The first gap of a non-separable three-dimensional optical lattice, without searching the zone

An atom in the infinite continuum has H = −(∂x² + ∂y² + 1.5∂z²) + V, of period 2π in each coordinate, with

V = −0.8 C₁ − 0.6 C₂ − 0.8 C₃ + 0.4 C₄ + 0.4 C₅ − 0.4 C₆
C₁ = cos x
C₂ = cos y
C₃ = cos z
C₄ = cos x cos z
C₅ = cos y cos z
C₆ = cos x cos 2y

All quantities are dimensionless, and Eₙ(k) is the nth Bloch level. Bound Δ = min E₂(k) − max E₁(k).

Bounds are rounded outwards (lower ones down, upper ones up). Percentages and bounds on Δ come from the printed numbers.

First compare with separable potentials. For factors in [−1, 1], a product falls short of 1 by at most the sum of their shortfalls, and is at most the mean of their squares. Both bounds are exact at the origin:

−1 + cos x + cos z ≤ C₄ ≤ 1/2 + (1/4) cos 2x + (1/4) cos 2z
−1 + cos y + cos z ≤ C₅ ≤ 1/2 + (1/4) cos 2y + (1/4) cos 2z
−1 + cos x + cos 2y ≤ C₆ ≤ 1/2 + (1/4) cos 2x + (1/4) cos 4y
V ≥ V₋ = −1 − 0.4 cos x − 0.1 cos 2x − 0.2 cos y − 0.1 cos 4y
V ≤ V₊ = 0.8 − 1.2 cos x + 0.1 cos 2x − 0.6 cos y − 0.3 cos 2y − 0.8 cos z + 0.2 cos 2z

Their bands are sums of one-dimensional bands, whose edges are periodic or antiperiodic levels. Leaving out the constants:

axis | V₋: band 1 starts above | V₋: band 2 starts above | V₊: band 1 ends below
x | −0.082 | 0.436 | −0.462
y | −0.020 | 0.344 | −0.141
z | 0.000 | 0.375 | −0.051

So E₁ ≤ 0.8 − 0.462 − 0.141 − 0.051 = 0.146 and, exciting along y, E₂ ≥ −1 − 0.082 + 0.344 = −0.738. These bounds overlap, so they don't decide whether there is a gap.

Next put walls at x, y, z = ±π. Every Bloch state is allowed by free (Neumann) walls, and every state within hard (Dirichlet) walls obeys any Bloch condition. So at all k, E₂ is at least the second free level N₂, and E₁ at most the first hard level D₁. The box's states separate by parity. Term by term V ≥ −(0.8×1 + 0.6×1 + 0.8×1 + 0.4×1 + 0.4×1 + 0.4×1) = −3.4, and subdividing the cell proves V ≥ v = −1.81.

The factor cosⁿ(x/2) vanishes on the walls, and has ⟨−∂x²⟩ = n²/(8n − 4) and ⟨cos hx⟩ = n!²/[(n − h)!(n + h)!]. The product with n = 2, 2 and 1 has kinetic energy 1/3 + 1/3 + 3/8, and ⟨C₁⟩ = 2/3, ⟨C₂⟩ = 2/3, ⟨C₃⟩ = 1/2, ⟨C₄⟩ = 1/3, ⟨C₅⟩ = 1/3 and ⟨C₆⟩ = 1/9. So D₁ ≤ −0.069.

N₂ is the least of the second all-even free level and the other parities' lowest ones.

In large bases of sines and cosines, Ritz's method and a Schur complement, with V ≥ −1.81 on the omitted functions, give:

walls | first function | its energy | lowest level | second level
free | 1 | 0 | [−0.515, −0.514] | [0.543, 0.544]
free | sin(z/2) | 0.775 | [0.076, 0.077] | –
free | sin(y/2) | 0.55 | [0.07550, 0.07551] | –
free | sin(x/2) | 0.65 | [0.217, 0.218] | –
free | sin(y/2) sin(z/2) | 1.425 | [0.939, 0.940] | –
free | sin(x/2) sin(z/2) | 1.525 | [1.064, 1.065] | –
free | sin(x/2) sin(y/2) | 1.2 | [0.710, 0.711] | –
free | sin(x/2) sin(y/2) sin(z/2) | 2.175 | [1.802, 1.803] | –
hard | cos(x/2) cos(y/2) cos(z/2) | −0.025 | [−0.12611, −0.12610] | –

So N₂ ≥ 0.07550, from the sin(y/2) level, D₁ ≤ −0.12610, and Δ ≥ 0.20160. Conversely, E₂ ≤ 0.07551 at k = (0, 1/2, 0) and E₁ ≥ −0.12611 at (1/2, 1/2, 1/2), so Δ ≤ 0.20162. Reflected in the walls, a box's states are Bloch states, and here the walls lose nothing within the precision. Smaller bases, with at least one function for each level, fall short of that upper bound on Δ as follows.

kinetic energy up to | free functions | N₂ ≥ | D₁ ≤ | Δ ≥ | relative shortfall | time
1 | 10 | −0.95 | −0.02 | −0.93 | 561% | 71 ms
2.5 | 28 | −0.01 | −0.02 | 0.01 | 95% | 0.2 s
5 | 65 | 0.064 | −0.120 | 0.184 | 8.7% | 70 ms
10 | 158 | 0.07546 | −0.12600 | 0.20146 | 0.079% | 92 ms
20 | 400 | 0.07550 | −0.12610 | 0.20160 | 0.0099% | 0.1 s

Moving one pair of walls to 0 and 2π gives N₂ ≥ −0.46 and D₁ ≤ 0.47 for x; N₂ ≥ −0.434 and D₁ ≤ 0.285 for y; N₂ ≥ −0.3 and D₁ ≤ 0.147 for z. Each of these fails to separate the bands.